Band bottom of a body-centred tetragonal array of quantum dots with space group I4₁/amd

A particle in the infinite continuum has H = −∇²/(4π²) + V. The cell is spanned by perpendicular vectors of lengths 1, 1 and 1.5, with the extra translation (1/2, 1/2, 1/2). With centres in fractional coordinates, V = −2 in balls of radius 0.18 centred at (0, 0.05, 1/4), (0, 0.45, 1/4), (0, 0.55, 3/4), (0, 0.95, 3/4), (0.2, 1/4, 1/2), (0.2, 3/4, 1/2), (0.3, 1/4, 0) and (0.3, 3/4, 0); and V = 0 elsewhere. Bound its least energy E₀.

Bounds are rounded outwards (lower ones down, upper ones up), and each term in a sum's upper bound is rounded up. Percentage widths come from the printed numbers.

The balls fill f = 16×(4π/3)×0.18³/1.5 ≈ 0.26058 of the cell. So ⟨V⟩ ≈ −0.5212, its variance is σ² ≈ 0.7707, and −2 ≤ E₀ ≤ −0.521. Wave vectors are listed in the reciprocal basis, so exp(2πi G·r) is periodic for integers G = (h, j, l) with h + j + l even, and |G|² = h² + j² + (4/9)l². The ground state is periodic, and every wave but the constant has kinetic energy t = |G|² ≥ 13/9. Temple's bound fails, since 13/9 − 2 doesn't exceed ⟨V⟩. Capping all those t at 13/9 lowers H to 13/9 + V minus 13/9 times the projector on the constant. So E is a lower bound if 13/9 + V − E is positive, with harmonic mean at least 13/9. At E = −1.189 that mean is 1/(0.26058/(13/9 − 0.811) + 0.73942/(13/9 + 1.189)) ≈ 1.4448.

The Fourier coefficients are V(G) = V f F S, where F = 3(sin x − x cos x)/x³ at x = 2π|G| × radius, and S is the mean of exp(−2πi G·r) over the centres. Let w sum |V(G)|² over a set of equivalent G, so that by Parseval the w total σ². Among the first shells, it vanishes for (0, 0, 2), (1, 1, 0) and (1, 1, 2). Off the constant, H ≥ t − 2, so by the Schur complement any E below −5/9 with Σ w/(t − 2 − E) ≤ ⟨V⟩ − E is a lower bound. Try E = −0.807, with F and w calculated from unrounded values:

G | count | t | x | F | S | w | w/(t − 1.193) ≤
(1, 0, 1) | 8 | 13/9 | 1.36 | 0.827 | −0.155 | 0.035478 | 0.1411
(2, 0, 0) | 4 | 4 | 2.26 | 0.573 | 0.095 | 0.00326 | 0.0012
(1, 0, 3) | 8 | 5 | 2.53 | 0.490 | −0.155 | 0.0125 | 0.0033
(2, 1, 1) | 16 | 49/9 | 2.64 | 0.456 | −0.155 | 0.0216 | 0.0051
(2, 0, 2) | 8 | 52/9 | 2.72 | 0.431 | −0.905 | 0.3309 | 0.0722

The remaining 0.367, or 48% of σ², has t ≥ 64/9 and adds at most 0.0621. The total, 0.2850, is under ⟨V⟩ − E ≥ 0.2858, so E₀ ≥ −0.807, which beats −1.189.

In real space, cut out a ball of radius 0.2 around each dot, with a free (Neumann) wall, which can only lower the energy. These don't overlap, and H ≥ 0 between them. At E = −1.48 the radial solution sin(qr)/r has q ≈ 4.531, no node, and u′/u ≈ −1.290 at r = 0.18. The outer solution, with decay rate 7.644 and no slope at the wall, has the lower value −1.292 there. Joined, they make a positive u with Hu ≥ Eu, so E₀ ≥ −1.48, which is no better than −0.807.

Now keep all waves below t = Λ, and write [g] for a function's matrix in them. Schur's bound subtracts ([V²] − [V]²)/(Λ − 2 − E) from [V]. Capping the kinetic energy at Λ replaces [V] by [1/(Λ + V − E)]⁻¹ − Λ + E, since a positive g is at least [1/g]⁻¹. Either way, E is a lower bound if t plus that matrix has no eigenvalue below E.

waves | Λ | Ritz (upper) | Schur | capped | width/(⟨V⟩ − E₀) | time
1 | 13/9 | −0.52 | −1.42 | −1.19 | 541% | 3 ms
15 | 34/9 | −0.54 | −0.85 | −0.80 | 210% | 3 ms
59 | 64/9 | −0.613 | −0.696 | −0.683 | 57% | 7 ms
153 | 121/9 | −0.640 | −0.662 | −0.661 | 17% | 37 ms
379 | 229/9 | −0.6427 | −0.6519 | −0.6516 | 7.2% | 0.2 s
975 | 421/9 | −0.6450 | −0.6484 | −0.6483 | 2.7% | 2.3 s

So −0.6483 ≤ E₀ ≤ −0.6450. The table's percentages take ⟨V⟩ − E₀ as 0.1238. From 153 waves on, the width falls about as Λ^−1.5. The Ritz state has kinetic energy 0.13, and 39% of its weight in the balls, which fill 26%.

Second-order perturbation theory has Σw/t ≈ 0.0246 + 0.0008 + 0.0025 + 0.0040 + 0.0573, plus at most 0.0517. Its energy, in [−0.663, −0.610], isn't placed on either side of E₀ by these bounds.

At other strengths:

V scaled by | ⟨V⟩ | capped, one wave | E₀ from 379 waves
−1 | 0.521 | 0.234 | [0.4192, 0.4252]
0.25 | −0.130 | −0.170 | [−0.1379, −0.1373]
1 | −0.521 | −1.189 | [−0.6516, −0.6427]
4 | −2.085 | −6.987 | [−4.31, −4.17]